A stack of three layers of electrons and holes

Fermions with the Coulomb interaction fill parallel planes, each with density 1/(πr_s²) and a neutralizing background in that plane, with no tunnelling. In Hartree units, we bound the ground-state energy per particle, ε, for d = 1.5, 3 and 8.

Layer | Height z | Charge | r_s | Flavours | Principal masses
1 | 0 | −1 | 8 | 2 | 1
2 | d | −1 | 3 | 2 | 5, 45
3 | 2d | 1 | 6 | 2 | 1, 9

Bounds on ε are rounded outwards (lower ones down, upper ones up). Gaps and the trial's gain come from the printed numbers.

A layer with ν flavours has kinetic energy at least t = 1/(ν m r_s²), and its Fermi sea has the exchange energy −8/(3π√ν r_s), with m the masses' geometric mean and exchange reduced by the ellipse. From above, each layer is independently a sea, a polarized sea or a crystal (a polarized determinant of Gaussians on a triangular lattice). Let x be its share of the particles.

Layer | Share x | t | Exchange | Best state | Kinetic | Potential
1 | 9/89 | 0.00781 | −0.0750 | crystal | 0.0224 | −0.1179
2 | 64/89 | 0.00370 | −0.186 | crystal | 0.0292 | −0.3377
3 | 16/89 | 0.00463 | −0.0930 | crystal | 0.0267 | −0.1624
So Σxt = 0.0043 and ε ≤ −0.255.

From below (Onsager, Lieb–Narnhofer), smear each charge of layer i, and its background, over a ball of radius Rᵢ, and let zᵢⱼ be the layers' distances. By Newton's theorem that can only lower repulsion, and leaves attraction alone if Rᵢ + Rⱼ ≤ zᵢⱼ. The smeared energy is positive, once the self-energies 3x/(5R) are added. A sheet's potential is −2πn|z|, so unsmearing the backgrounds costs xᵢ⟨|zᵢⱼ + h − h′| − zᵢⱼ⟩/r_s,j² for each ordered pair of layers, h and h′ being heights in their balls. Within a layer that's 18xR/(35r_s²). For hollow shells 3/5 and 18/35 become 1/2 and 2/3.

d = 1.5 | 1 | 2 | 3
R | 2.49 | 0.99 | 0.51
R/r_s | 0.31 | 0.33 | 0.085
self-energy | 0.0244 | 0.4358 | 0.2115
own background | 0.0020 | 0.0407 | 0.0013
Opposite charges about touch for 1–3 (2.49 + 0.51 ≤ 3) and 2–3 (0.99 + 0.51 ≤ 1.5). The overlap 1–2 (2.49 + 0.99 > 1.5) costs 0.0024. So ε ≥ 0.0043 − 0.6717 − 0.0440 − 0.0024, which certifies −0.714.

d = 3 | 1 | 2 | 3
R | 4.28 | 1.87 | 1.13
R/r_s | 0.54 | 0.62 | 0.19
self-energy | 0.0142 | 0.2307 | 0.0955
own background | 0.0035 | 0.0768 | 0.0029
Opposite charges about touch for 2–3 (1.87 + 1.13 ≤ 3). The overlap 1–2 (4.28 + 1.87 > 3) costs 0.0026. So ε ≥ 0.0043 − 0.3404 − 0.0832 − 0.0026, which certifies −0.422.

d = 8 | 1 | 2 | 3
R | 7.5 | 3.2 | 4.8
R/r_s | 0.94 | 1.1 | 0.80
self-energy | 0.0081 | 0.1348 | 0.0225
own background | 0.0061 | 0.1315 | 0.0123
Opposite charges about touch for 2–3 (3.2 + 4.8 ≤ 8). The overlap 1–2 (7.5 + 3.2 > 8) costs 0.0002. So ε ≥ 0.0043 − 0.1654 − 0.1499 − 0.0002, which certifies −0.312.

ε ≥ | d = 1.5 | d = 3 | d = 8
equal shells | −0.706 (R = 0.75) | −0.416 (R = 1.5) | −0.336 (R = 2.9)
unequal shells | −0.619 | −0.392 | −0.322
unequal balls | −0.714 | −0.422 | −0.312
best gap/0.259, the trial's gain over Σxt | 141% | 53% | 22%